A sum of squares for two coupled anharmonic coordinates

(a) A particle in two dimensions has H = −∇² + V with V = x⁴/4 − x²y/2 + 4y² (ħ²/2m = 1). E₀ is its lowest energy. Enclose E₀ between a sum of squares and a Gaussian.
(b) As in (a), with V = 9x⁴ − x²y/2 + 4y².

Bounds are rounded outwards (lower ones down, upper ones up). Gaps and percentages come from the rounded numbers as printed.

(a) For any real vector field W, H = ΣAᵢ†Aᵢ + U with Aᵢ = ∂ᵢ + Wᵢ and U = V + div W − |W|². So E₀ ≥ min U.

W = (2x/3, 2y/3) has div W = 4/3 and |W|² = 4x²/9 + 4y²/9, so
  U = x⁴/4 − x²y/2 − 4x²/9 + 32y²/9 + 4/3
    = (1/4)(x² − y − 41/36)² + x²/8 + (119/36)(y − 41/476)² + 9490/9639
and E₀ ≥ 9490/9639 > 0.984.

W = (x/2, 11y/6) has div W = 7/3 and |W|² = x²/4 + 121y²/36, so
  U = x⁴/4 − x²y/2 − x²/4 + 23y²/36 + 7/3
    = (1/4)(x² − y − 1/2)² + (7/18)(y − 9/28)² + 1499/672
and E₀ ≥ 1499/672 > 2.230.

W = (19x/30, 29y/15 − 1/10) has div W = 77/30 and |W|² = 361x²/900 + 841y²/225 − 29y/75 + 1/100, so
  U = x⁴/4 − x²y/2 − 361x²/900 + 59y²/225 + 29y/75 + 767/300
    = (1/4)(x² − y − 37/45)² + x²/100 + (11/900)(y − 1)² + 19241/8100
and E₀ ≥ 19241/8100 > 2.375.

W = (2x/3, 2y − x²/8) has div W = 8/3 and |W|² = x⁴/64 − x²y/2 + 4x²/9 + 4y², so
  U = 15x⁴/64 − 4x²/9 + 8/3
    = (15/64)(x² − 128/135)² + 2984/1215
and E₀ ≥ 2984/1215 > 2.455.

Upper bound. Let ψ² be Gaussian with variances (α, β) and mean (0, y₀), so that its kinetic energy is 1/(4α) + 1/(4β). Here ⟨V⟩ = 3α²/4 − y₀α/2 + 4y₀² + 4β. With α = 1/2, β = 1/4 and y₀ = 0, E₀ ≤ (1/2 + 1) + (3/16 + 1) = 43/16 < 2.688.

So 2.455 ≤ E₀ ≤ 2.688, a gap of 8.8% of the zero-point energy. Numerically (uncertified) E₀ ≈ 2.6583. On the same scale the lower bounds 0.984, 2.230, 2.375 and 2.455 miss it by 63%, 16%, 11% and 7.6%, and the upper by 1.1%.

(b) W = (2x, 15y/8) has div W = 31/8 and |W|² = 4x² + 225y²/64, so
  U = 9x⁴ − x²y/2 − 4x² + 31y²/64 + 31/8
    = 9(x² − y/36 − 2/9)² + (275/576)(y − 32/275)² + 7533/2200
and E₀ ≥ 7533/2200 > 3.42.

W = (2x, 31y/16 − 1/40) has div W = 63/16 and |W|² = 4x² + 961y²/256 − 31y/320 + 1/1600, so
  U = 9x⁴ − x²y/2 − 4x² + 63y²/256 + 31y/320 + 6299/1600
    = 9(x² − y/36 − 7/30)² + x²/5 + (551/2304)(y − 6/145)² + 39979/11600
and E₀ ≥ 39979/11600 > 3.44.

Upper bound. Here ⟨V⟩ = 27α² − y₀α/2 + 4y₀² + 4β. With α = 1/6, β = 1/4 and y₀ = 0, E₀ ≤ (3/2 + 1) + (3/4 + 1) = 17/4 = 4.25.

So 3.44 ≤ E₀ ≤ 4.25, a gap of 19% of the zero-point energy. Numerically (uncertified) E₀ ≈ 4.205. On the same scale the lower bounds 3.42 and 3.44 miss it by 19% and 18%, and the upper by 1.1%.